The hyperfine ground state of a colour centre with 7 nuclei

A spin 1/2, S₁, has H = Σ A S₁·I (model values, MHz) with 1 × ²⁹Si (I = 1/2, A = 60), 1 × ¹³C (I = 1/2, A = 12), 2 × ¹³C (I = 1/2, A = 10) and 3 × ¹³C (I = 1/2, A = −24). Bound the lowest energy E₀.

Bounds are rounded outwards (lower ones down, upper ones up), term by term in the sums for δ. Errors come from the printed bounds.

E₀ is at least the sum of the minima of H's parts, and for spins a ≤ b a dot product lies between −a(b+1) and ab. Nucleus by nucleus, E₀ ≥ −60×(1/2)×(1/2 + 1) − 12×(1/2)×(1/2 + 1) − 2×10×(1/2)×(1/2 + 1) − 3×24×(1/2)×(1/2) = −87.

Call the groups' total spins S₂ to S₅. A star of bonds has no sign problem, so by Perron–Frobenius the ground state has each at its largest size, K = 1/2 for S₂, 1/2 for S₃, 2×1/2 = 1 for S₄ and 3×1/2 = 3/2 for S₅. Lieb–Mattis gives its total spin, S = |1/2 + 1/2 + 1 − 3/2 − 1/2| = 0. The collinear state gives E₀ ≤ −(1/2)×(60×1/2 + 12×1/2 + 10×1 + 24×3/2) = −41, and group by group E₀ ≥ −60×(1/2)×(1/2 + 1) − 12×(1/2)×(1/2 + 1) − 10×(1/2)×(1 + 1) − 24×(1/2)×(3/2) = −82.

Slice the couplings into nested layers, each with one coupling to a sum of spins S(…):
  48 S₁·S₂ ≥ −48×(1/2)×(1/2 + 1) = −36
  2 S₁·S(2,3) ≥ −2×(1/2)×(1 + 1) = −2
  10 S₁·S(2,3,4) ≥ −10×(1/2)×(2 + 1) = −15
  −24 S₁·S₅ ≥ −24×(1/2)×(3/2) = −18
So E₀ ≥ −71.

The negative couplings give at least −18, and the positive ones can be treated better. For spin 1/2 and A > 0 the ground state has every group up and the central spin down, mixed with single flip-flops. Its energy is −ΣAK/2 − δ, where the secular equation reads δ = Σ A²K/(2ΣAK + 2δ − A). Here 2ΣAK = 92 and A²K = 60²×1/2 = 1800, 12²×1/2 = 72, 10²×1 = 100. The right side falls with δ, so upper and lower bounds alternate, starting from half the largest A:
  δ ≤ 30 gives δ ≥ 1800/92 + 72/140 + 100/142 ≥ 19.56 + 0.51 + 0.7 = 20.77
  δ ≥ 20.77 gives δ ≤ 1800/73.54 + 72/121.54 + 100/123.54 ≤ 24.48 + 0.6 + 0.81 = 25.89
  δ ≤ 25.89 gives δ ≥ 1800/83.78 + 72/131.78 + 100/133.78 ≥ 21.484 + 0.546 + 0.747 = 22.777
  δ ≥ 22.777 gives δ ≤ 1800/77.554 + 72/125.554 + 100/127.554 ≤ 23.21 + 0.574 + 0.784 = 24.568
So E₀ ≥ −18 − (92/4 + 24.568) = −65.568.

From above, couple spins of sizes a and b to c (a ⊗ b → c), step by step. In a coupled state Sᵢ acts as gᵢS(X) (projection theorem), with g = 1 at first. Joining X to Y adds the energy G times the product S(X)·S(Y), where G = Σ A gᵢgⱼ over the bonds between them:
  Align S(1,5) to 2: g = 1/4 for spin 1/2 and 3/4 for spin 3/2, inner bonds −24×0.75 = −18.
  Align S(2,3,4) to 2: g = 1/4 for spin 1/2 and 1/2 for spin 1.
  S(1,5) with S(2,3,4), 2 ⊗ 2 → 0: product (0 − 6 − 6)/2 = −6, G = 60×(1/4)×(1/4) + 12×(1/4)×(1/4) + 10×(1/4)×(1/2) = 5.75, energy −34.5.
So E₀ ≤ −18 − 34.5 = −52.5, with S = 0.

Diagonalizing 22 states certifies −58.979 ≤ E₀ ≤ −58.978 MHz. Measured from the upper end, and relative to the 17.978 that it gains below the collinear state, the errors are 156% for nuclei, 128% for groups, 67% for layers, 37% for δ and 36% for the coupled state.